Ising model on the garnet lattice, with J₁, J₂, J₃, J₄′ and h

The infinite garnet lattice has sites (0,2,−3), (−1,0,−2), (3,0,−2), (0,−2,−1), (2,−3,0), (−2,−1,0), (2,1,0), (−2,3,0), (0,2,1), (−3,0,2), (1,0,2), (0,−2,3), repeated with periods (4,4,4), (4,−4,4) and (−4,4,4), with metric R² = x² + y² + z². Each site has a spin σ = ±1, and H = Σ J σᵢσⱼ − Σ h σᵢ, counting each pair once, with couplings labelled by symmetry class.

class | R² | example | pairs per site
1 | 6 | (2,1,0) to (0,2,1) | 2
2 | 14 | (−2,−1,0) to (0,2,1) | 4
3 | 16 | (2,−3,0) to (2,1,0) | 1
4′ | 20 | (2,1,0) to (−2,3,0), ends share 1 class-1 neighbour | 2

Bound the ground-state energy per site, E₀, for (J₁, J₂, J₃, J₄′, h) = (10, −1, −3, 1, 14), (12, 3, 4, 1, 54), (10, 2, 2, 1, 48) and (8, 4, 5, 1, 65).

With spatial averages M = ⟨σ⟩ and C = ⟨σᵢσⱼ⟩, the energy per site is E = 2J₁C₁ + 4J₂C₂ + J₃C₃ + 2J₄′C₄′ − hM. An inequality that holds in every state of a small cluster can be averaged over all the cluster's symmetry images. That makes it a linear constraint on these moments in any configuration, periodic or not. Below, a, b, c, … are the values on a cluster's sites, in order, and brackets give the classes of their pairs. Each step adds a constraint that the last optimum violates, and minimizes E again. The steps were picked from a wider search, with the final certificate known.

For (10, −1, −3, 1, 14), E = −14M + 20C₁ − 4C₂ − 3C₃ + 2C₄′. Term by term, E ≥ −43 at the moments (M, C₁, C₂, C₃, C₄′) = (1, −1, 1, 1, −1).
On the pair a (2,1,0), b (0,2,1) [in class 1], L₁ = ⟨(1−a)(1−b)⟩ = 1 − 2M + C₁ ≥ 0. It was −2 at the last optimum; now linear programming gives E ≥ −29 at (0, −1, 1, 1, −1).
On the equilateral triangle a (2,1,0), b (0,2,1), c (1,0,2) [all pairs in class 1], ⟨(a+b+c)²⟩ = 3 + 6C₁ ≥ 1, as the sum is odd, so L₂ = 1 + 3C₁ ≥ 0. It was −2; now E ≥ −61/3 at (1/3, −1/3, 1, 1, −1).
On (2,1,0), (−2,3,0) [in class 4′], L₃ = ⟨(1−a)(1−b)⟩ = 1 − 2M + C₄′ ≥ 0. It was −2/3; now E ≥ −19 at (1/3, −1/3, 1, 1, −1/3).
On (2,−3,0), (2,1,0), (1,0,2) [bc in class 1; ac in 2; ab in 3], (b+c−a)² ≥ 1 gives L₄ = 1 + C₁ − C₂ − C₃ ≥ 0. It was −4/3; now E ≥ −15 at (1/3, −1/3, 1, −1/3, −1/3).
On (2,−3,0), (−2,−1,0), (1,0,2) [ac, bc in 2; ab in 4′], (a+b−c)² ≥ 1 gives L₅ = 1 − 2C₂ + C₄′ ≥ 0. It was −4/3; now E ≥ −43/3 at (1/3, −1/3, 1/3, 1/3, −1/3).
On a (3,0,−2), b (2,−3,0), c (2,1,0), d (1,0,2) [ac, cd in 1; ab, bd in 2; bc in 3; ad in 4′], ⟨(a−b+c+d−1)²⟩ = 5 − 4M + 4C₁ − 4C₂ − 2C₃ + 2C₄′ ≥ 1, so L₆ = 2 − 2M + 2C₁ − 2C₂ − C₃ + C₄′ ≥ 0. It was −2/3; now E ≥ −41/3 at (1/3, −1/3, −1/3, 1, −1/3).
On the tetrahedron a (−1,0,−2), b (2,1,0), c (−2,3,0), d (0,2,1) [bd, cd in 1; ab, ac, ad in 2; bc in 4′], ⟨(a+b+c+d−1)²⟩ = 5 − 8M + 4C₁ + 6C₂ + 2C₄′ ≥ 1, so L₇ = 2 − 4M + 2C₁ + 3C₂ + C₄′ ≥ 0. It was −4/3; now E ≥ −40/3 at (1/3, −1/3, 0, 2/3, 0).
On (−2,−1,0), (−2,3,0), (1,0,2) [ac in 2; ab in 3; bc in a further class 5, with R² = 22], (a−b+c)² ≥ 1 gives 1 + C₂ − C₃ − C₅ ≥ 0. On a (3,0,−2), b (4,2,−1), c (2,1,0), d (0,2,1), e (1,0,2) [ab, ac, bc, cd, ce, de in 1; ae, bd in 4′; ad, be in 5], ⟨(a+b+2c+d+e−1)²⟩ = 9 − 12M + 20C₁ + 4C₄′ + 4C₅ ≥ 1, so 2 − 3M + 5C₁ + C₄′ + C₅ ≥ 0. Adding these two cancels C₅ and leaves L₈ = 3 − 3M + 5C₁ + C₂ − C₃ + C₄′ ≥ 0. It was −1/3; now E ≥ −119/9 at (1/3, −1/3, 1/9, 5/9, 1/9).
The certificate is E + 119/9 = (29/6)L₁ + (55/18)L₂ + L₄ + (5/3)L₆ + (1/3)L₈, in which no term is negative. From above, a search of periodic cells suggests σ = −1 only where z ≡ 0 mod 3 (36-site cell). Per cell 48 of 72, 64 of 144, 8 of 36 and 32 of 72 pairs are antiparallel, which matches the optimum, so E₀ = −119/9.
Relative to the ordering energy (a uniformly random configuration’s energy minus this one’s), 119/9, the gap went 225%, 119%, 54%, 44%, 13%, 8.4%, 3.4%, 0.84%, 0, and dropping one constraint reopens it to 40% (L₁), 46% (L₂), 3.4% (L₄), 8.4% (L₆) or 0.84% (L₈). For general couplings the multipliers are (J₃ + 3h − 4J₂ − 14J₄′)/6 on L₁, (12J₁ − 20J₂ + 11J₃ − 10J₄′ − 3h)/18 on L₂, −J₃ − 2J₄′ on L₄, (J₃ + 4J₄′ − 4J₂)/3 on L₆ and (4J₂ − J₃ + 2J₄′)/3 on L₈. Varying J₄′ alone, the proof holds for 1/2 ≤ J₄′ ≤ 3/2.

For (12, 3, 4, 1, 54), E = −54M + 24C₁ + 12C₂ + 4C₃ + 2C₄′. With L₁ to L₈, E ≥ −36 at (1, 1, −1/3, −1, 1).
On (2,−3,0), (2,1,0) [in class 3], L₉ = ⟨(1−a)(1−b)⟩ = 1 − 2M + C₃ ≥ 0. It was −2; now E ≥ −88/3 at (1/3, −1/3, −1/3, −1/3, 1).
On a (3,0,−2), b (0,−2,−1), c (2,−3,0), d (2,1,0), e (4,−2,1), f (1,0,2), add these lines, whose means follow the arrows:
  −3(a + b + e + f) − 5(c + d) → −22M
  2(ad + bc + ce + df) → 8C₁
  2(ac + bd + cf + de) + ab + ae + bf + ef → 12C₂
  3cd → 3C₃
  af + be → 2C₄′
Over 2⁶ states the least sum is −9, so L₁₀ = 9 − 22M + 8C₁ + 12C₂ + 3C₃ + 2C₄′ ≥ 0. It was −4; now E ≥ −76/3 at (1/3, −1/3, 0, −1/3, 1).
On a cluster of 8 sites, optimized weights (not listed), checked on all 2⁸ states, give L₁₁ = 21 − 48M + 18C₁ + 22C₂ + 8C₃ + 3C₄′ ≥ 0. It was −2/3, but (1/3, −1/3, 1/6, −1/3, 0) still reaches −76/3.
On a (−1,0,−2), b (0,−2,−1), c (−4,2,−1), d (−2,−1,0), e (2,1,0), f (−2,3,0), g (0,2,1), k (−3,0,2), l (1,0,2), m (−1,4,2), o (0,−2,3), p (−4,2,3), r (−2,1,4), add:
  −(b + p) − 2(a + e + m + r) − 3(c + o) − 4(d + g + k) − 5(f + l) → −38M
  2(cf + dk + fg + gl + lo) + ab + ad + eg + el + fm + gm + kr + pr → 18C₁
  ac + af + cd + ck + dg + dl + do + fk + gk + ko + lr + or → 12C₂
  2(df + kl) + bo + cp → 6C₃
  cg + ef + go + lm → 4C₄′
  em + fl − (bk + dp) → 0, in class 5
Over 2¹³ states the least sum is −18, so L₁₂ = 9 − 19M + 9C₁ + 6C₂ + 3C₃ + 2C₄′ ≥ 0. It was −1/3; now E ≥ −278/11 at (4/11, −3/11, 3/22, −3/11, 2/11).
The certificate is E + 278/11 = (156/11)L₁ + (1/22)L₉ + (9/22)L₁₀ + (3/11)L₁₁ + (2/11)L₁₂. Take σ = −1 only at (2,1,−8), (0,−2,−5), (−2,1,−4), (6,1,−4), (2,3,−4), (3,0,−2), (−2,−1,0), (10,1,0), (6,3,0), (2,5,0), (0,2,1), (5,0,2), (−4,2,3), (2,−1,4), (8,2,5), (−1,0,6), (−2,3,8), (1,0,10), with periods (0,8,0), (12,4,−4), (4,4,12) (60-site cell). Per cell 72 of 120, 104 of 240, 36 of 60 and 48 of 120 pairs are antiparallel, and the moments are (2/5, −1/5, 2/15, −1/5, 1/5), so −278/11 ≤ E₀ ≤ −126/5. The gap, (3/11)·(2/15) + (2/11)·(1/5) = 4/55, comes from L₁₁ = 2/15 and L₁₂ = 1/5. The search did not close it.
Relative to the ordering energy, 126/5, the gap went 43%, 16%, 0.53%, 0.53%, 0.29%, and dropping one constraint widens it to 33% (L₁), 0.33% (L₉), 1.3% (L₁₀), 0.53% (L₁₁) or 0.53% (L₁₂). The simpler choice of σ = −1 only at (1,0,−6), (0,6,−5), (3,0,−2), (0,−2,−1), (6,−1,0), (−6,1,0), (2,5,0), (0,2,1), (3,−4,2), (−3,0,2), (1,8,2), (2,−1,4), (0,−6,5), (−1,0,6), with periods (4,4,4), (−4,12,−4), (−4,−4,12) (48-site cell) has moments (5/12, −1/6, 1/6, −1/6, 0), so the certificate's nonzero terms are L₁₁ = 1/3 and L₁₂ = 1/12, and it lies (3/11)·(1/3) + (2/11)·(1/12) = 7/66 above the lower bound.

For (10, 2, 2, 1, 48), E = −48M + 20C₁ + 8C₂ + 2C₃ + 2C₄′. With L₁ to L₁₂, E ≥ −24 at (1, 1, 0, 1, 1).
On (−2,−1,0), (0,2,1) [in class 2], L₁₃ = ⟨(1−a)(1−b)⟩ = 1 − 2M + C₂ ≥ 0. It was −1; now E ≥ −160/7 at (4/7, 1/7, 1/7, 1/7, 1/7).
On a (3,0,−2), b (0,−2,−1), c (2,−3,0), d (2,1,0), e (1,0,2) [ad, bc, de in 1; ab, ac, bd, be, ce in 2; cd in 3; ae in 4′], ⟨(a+b+c+d+e−2)²⟩ = 9 − 20M + 6C₁ + 10C₂ + 2C₃ + 2C₄′ ≥ 1, so L₁₄ = 4 − 10M + 3C₁ + 5C₂ + C₃ + C₄′ ≥ 0. It was −2/7; now E ≥ −112/5 at (3/5, 1/5, 1/5, 1/5, 1/5).
On a (3,0,−2), b (0,−2,−1), c (2,−3,0), d (2,1,0), e (4,−2,1), f (1,0,2) [ad, bc, ce, df in 1; ab, ac, ae, bd, bf, cf, de, ef in 2; cd in 3; af, be in 4′], ⟨(a+b+c+d+e+f−3)²⟩ = 15 − 36M + 8C₁ + 16C₂ + 2C₃ + 4C₄′ ≥ 1, so L₁₅ = 7 − 18M + 4C₁ + 8C₂ + C₃ + 2C₄′ ≥ 0. It was −4/5; now E ≥ −380/17 at (7/17, −3/17, 3/17, −3/17, −1/17).
On a (4,−2,−3), b (1,−4,−2), c (−1,0,−2), d (3,0,−2), e (0,−2,−1), f (4,2,−1), g (2,−3,0), k (2,1,0), l (4,−2,1), m (0,2,1), o (3,−4,2), p (1,0,2), r (5,0,2), s (0,−2,3), add:
  −(a + c + r + s) − 2(b + f + m + o) − 5(d + e + g + k + l + p) → −42M
  2(dk + eg + gl + kp) + ad + be + bg + ce + df + fk + go + km + lo + lr + mp + ps → 20C₁
  de + dg + dl + ek + ep + gp + kl + lp − (ab + cm + fr + os) → 4C₂
  al + cd + es + gk + pr → 5C₃
  bo + dp + el + fm → 4C₄′
Over 2¹⁴ states the least sum is −21, so L₁₆ = 21 − 42M + 20C₁ + 4C₂ + 5C₃ + 4C₄′ ≥ 0. It was −4/17; now E ≥ −67/3 at (5/12, −1/6, 1/6, −1/6, 0).
The certificate is E + 67/3 = 14L₁ + (1/4)L₉ + (1/4)L₁₀ + (7/12)L₁₅ + (1/12)L₁₆. Take σ = −1 only at (1,0,−6), (0,6,−5), (3,0,−2), (0,−2,−1), (6,−1,0), (−6,1,0), (2,5,0), (0,2,1), (3,−4,2), (−3,0,2), (1,8,2), (2,−1,4), (0,−6,5), (−1,0,6), with periods (4,4,4), (−4,12,−4), (−4,−4,12) (48-site cell). Per cell 56 of 96, 80 of 192, 28 of 48 and 48 of 96 pairs are antiparallel, which matches the optimum, so E₀ = −67/3.
Relative to the ordering energy, 67/3, the gap went 7.5%, 2.3%, 0.30%, 0.088%, 0, and dropping one constraint reopens it to 23% (L₁), 0.17% (L₉), 0.30% (L₁₅) or 0.088% (L₁₆). Dropping just L₁₀ costs nothing. As C₃ = −1/6 − L₁ + (5/8)L₉ + (1/8)L₁₀ − (5/24)L₁₅ + (1/24)L₁₆, any configuration within ε of E₀ has −1/6 − (5/14)ε ≤ C₃ ≤ −1/6 + (5/2)ε.

For (8, 4, 5, 1, 65), E = −65M + 16C₁ + 16C₂ + 5C₃ + 2C₄′. With L₁ to L₁₆, E ≥ −61/2 at (1/2, 0, 0, 0, 1).
On the sites of L₁₆, add:
  −(b + f + m + o) − 3(a + c + r + s) − 4(d + e + l + p) − 6(g + k) → −44M
  ad + bg + ce + dk + eg + fk + gl + go + km + kp + lr + ps → 12C₁
  ab + ag + ck + cm + de + dg + dl + ek + ep + fr + gp + gs + kl + kr + lp + os → 16C₂
  2gk + al + cd + es + pr → 6C₃
  −(af + bc + ms + or) → −4C₄′
Over 2¹⁴ states the least sum is −22, so L₁₇ = 11 − 22M + 6C₁ + 8C₂ + 3C₃ − 2C₄′ ≥ 0. It was −2; now E ≥ −152/5 at (3/5, 1/5, 1/5, 1/5, 3/5).
The certificate is E + 152/5 = (23/2)L₁ + (19/5)L₉ + (36/5)L₁₃ + (21/20)L₁₅ + (1/20)L₁₇. Take σ = −1 only at (0,2,−11), (0,−2,−9), (−2,1,−4), (2,3,−4), (0,−2,−1), (4,−2,1), (0,2,1), (4,2,3), (−1,0,6), (1,4,6), (0,−2,11), (0,2,13), with periods (8,0,0), (0,8,0), (4,4,20) (60-site cell). Per cell 48 of 120, 96 of 240, 24 of 60 and 24 of 120 pairs are antiparallel, which matches the optimum, so E₀ = −152/5.
Relative to the ordering energy, 152/5, the gap went 0.33%, 0, and dropping one constraint reopens it to 11% (L₁), 7.5% (L₉), 12% (L₁₃), 2.6% (L₁₅) or 0.33% (L₁₇). For general couplings the multipliers are (h − 8J₂ − 2J₃)/2 on L₁, (3J₃ + 3J₄′ + h − 4J₁ − 8J₂)/5 on L₉, (4h − 16J₁ − 12J₂ − 8J₃ − 8J₄′)/5 on L₁₃, (4J₁ + 8J₂ + 2J₃ + 12J₄′ − h)/20 on L₁₅ and (4J₁ + 8J₂ + 2J₃ − 8J₄′ − h)/20 on L₁₇. Varying h alone, the proof holds for 56 ≤ h ≤ 66. Above 66 the structure is beaten by σ = −1 only at (0,−2,−1), (0,2,1), with periods (4,4,4), (4,−4,4), (−4,4,4) (12-site cell), with moments (2/3, 1/3, 1/3, 1/3, 1/3).

The searches whose results were kept took 3 s.